Testing seven moments of three qubits

X, Y, Z are Pauli matrices. Does any state have these means?
  (a) ⟨Z₁⟩ = −0.6, ⟨X₁Z₃⟩ = −0.6, ⟨Z₁Z₂⟩ = 0.1, ⟨Z₂X₃⟩ = 0.2, ⟨X₁Z₂Z₃⟩ = −0.6, ⟨Y₁Z₂Y₃⟩ = 0.6, ⟨Z₁Z₂X₃⟩ = −0.8
  (b) ⟨Z₁⟩ = −0.1, ⟨X₁Z₃⟩ = −0.1, ⟨Z₁Z₂⟩ = −0.8, ⟨Z₂X₃⟩ = 0.1, ⟨X₁Z₂Z₃⟩ = −0.5, ⟨Y₁Z₂Y₃⟩ = 0.1, ⟨Z₁Z₂X₃⟩ = 0.7
  (c) ⟨Z₁⟩ = 0.4, ⟨X₁Z₃⟩ = 0.1, ⟨Z₁Z₂⟩ = 0.2, ⟨Z₂X₃⟩ = −0.3, ⟨X₁Z₂Z₃⟩ = −0.9, ⟨Y₁Z₂Y₃⟩ = 0.4, ⟨Z₁Z₂X₃⟩ = −0.1
  (d) ⟨Z₁⟩ = 0.3, ⟨X₁Z₃⟩ = −0.1, ⟨Z₁Z₂⟩ = 0.2, ⟨Z₂X₃⟩ = 0.9, ⟨X₁Z₂Z₃⟩ = −0.5, ⟨Y₁Z₂Y₃⟩ = −0.1, ⟨Z₁Z₂X₃⟩ = 0.5

(a) For A = x₁·iY₁ + x₂·X₁Z₂ + x₃·Z₃ + x₄·Z₁Z₃ + x₅·iZ₂Y₃ with real x, every state has ⟨A†A⟩ = xᵀMx ≥ 0. Here Mᵢⱼ is the real part of ⟨Oᵢ†Oⱼ⟩, for the operators O in A:
  M₁₁ = 1; M₁₂ = −⟨Z₁Z₂⟩; M₁₃ = 0; M₁₄ = ⟨X₁Z₃⟩; M₁₅ = ⟨Y₁Z₂Y₃⟩
  M₂₂ = 1; M₂₃ = ⟨X₁Z₂Z₃⟩; M₂₄ = 0; M₂₅ = 0
  M₃₃ = 1; M₃₄ = ⟨Z₁⟩; M₃₅ = ⟨Z₂X₃⟩
  M₄₄ = 1; M₄₅ = ⟨Z₁Z₂X₃⟩
  M₅₅ = 1
With the given numbers, M = [[1, −0.1, 0, −0.6, 0.6], [−0.1, 1, −0.6, 0, 0], [0, −0.6, 1, −0.6, 0.2], [−0.6, 0, −0.6, 1, −0.8], [0.6, 0, 0.2, −0.8, 1]]. No principal 2 × 2 minor is negative. Completing squares,
  10xᵀMx = (1/10)(−x₁ + 10x₂ − 6x₃)² + (2/5)(−3x₁ − 3x₃ + 5x₄ − 4x₅)² + (7/10)(−3x₁ + 2x₃ − 2x₅)² + (1/20)(−15x₁ + 4x₅)² − (45/4)x₁².

The squared forms are independent, so a negative coefficient makes xᵀMx negative for some x, and no state has these means. For example, A = 2iY₁ + 2X₁Z₂ + 3Z₃ + 4Z₁Z₃ + 2iZ₂Y₃ demands 37 − 8⟨Z₁Z₂⟩ + 16⟨X₁Z₃⟩ + 8⟨Y₁Z₂Y₃⟩ + 12⟨X₁Z₂Z₃⟩ + 24⟨Z₁⟩ + 12⟨Z₂X₃⟩ + 16⟨Z₁Z₂X₃⟩ ≥ 0, but 37 − 8·0.1 + 16·(−0.6) + 8·0.6 + 12·(−0.6) + 24·(−0.6) + 12·0.2 + 16·(−0.8) = −0.6.

(b) With the given numbers, M = [[1, 0.8, 0, −0.1, 0.1], [0.8, 1, −0.5, 0, 0], [0, −0.5, 1, −0.1, 0.1], [−0.1, 0, −0.1, 1, 0.7], [0.1, 0, 0.1, 0.7, 1]]. Completing squares,
  10xᵀMx = (1/10)(8x₁ + 10x₂ − 5x₃)² + (1/10)(−x₁ − x₃ + 10x₄ + 7x₅)² + (17/30)(x₁ + x₃ + 3x₅)² + (1/165)(22x₁ + 25x₃)² + (67/22)x₃².

No square has a negative coefficient, which proves nothing by itself. But the means are those of |↑↑↓⟩ − 2|↑↓↑⟩ + 2|↑↓↓⟩ − |↓↑↑⟩ + 3|↓↑↓⟩ − |↓↓↑⟩ (with Z = 1 on ↑), of squared norm 20.

(c) With the given numbers, M = [[1, −0.2, 0, 0.1, 0.4], [−0.2, 1, −0.9, 0, 0], [0, −0.9, 1, 0.4, −0.3], [0.1, 0, 0.4, 1, −0.1], [0.4, 0, −0.3, −0.1, 1]]. Completing squares,
  10xᵀMx = (1/10)(−2x₁ + 10x₂ − 9x₃)² + (1/10)(x₁ + 4x₃ + 10x₄ − x₅)² + (1/30)(−22x₁ + 3x₃ − 26x₅)² − (1/5970)(199x₁ + 449x₅)² + (4206/199)x₅².

No state has these means: A = 3X₁Z₂ + 3Z₃ − Z₁Z₃ + iZ₂Y₃ demands 20 + 18⟨X₁Z₂Z₃⟩ − 6⟨Z₁⟩ + 6⟨Z₂X₃⟩ − 2⟨Z₁Z₂X₃⟩ ≥ 0, but 20 + 18·(−0.9) − 6·0.4 + 6·(−0.3) − 2·(−0.1) = −0.2.

(d) With the given numbers, M = [[1, −0.2, 0, −0.1, −0.1], [−0.2, 1, −0.5, 0, 0], [0, −0.5, 1, 0.3, 0.9], [−0.1, 0, 0.3, 1, 0.5], [−0.1, 0, 0.9, 0.5, 1]]. Completing squares,
  10xᵀMx = (1/10)(−2x₁ + 10x₂ − 5x₃)² + (1/10)(−x₁ + 3x₃ + 10x₄ + 5x₅)² + (1/30)(−x₁ + 15x₃ + 15x₅)² + (1/2130)(142x₁ − 3x₃)² − (321/355)x₃².

No state has these means: A = X₁Z₂ + 2Z₃ − 2iZ₂Y₃ demands 9 + 4⟨X₁Z₂Z₃⟩ − 8⟨Z₂X₃⟩ ≥ 0, but 9 + 4·(−0.5) − 8·0.9 = −0.2.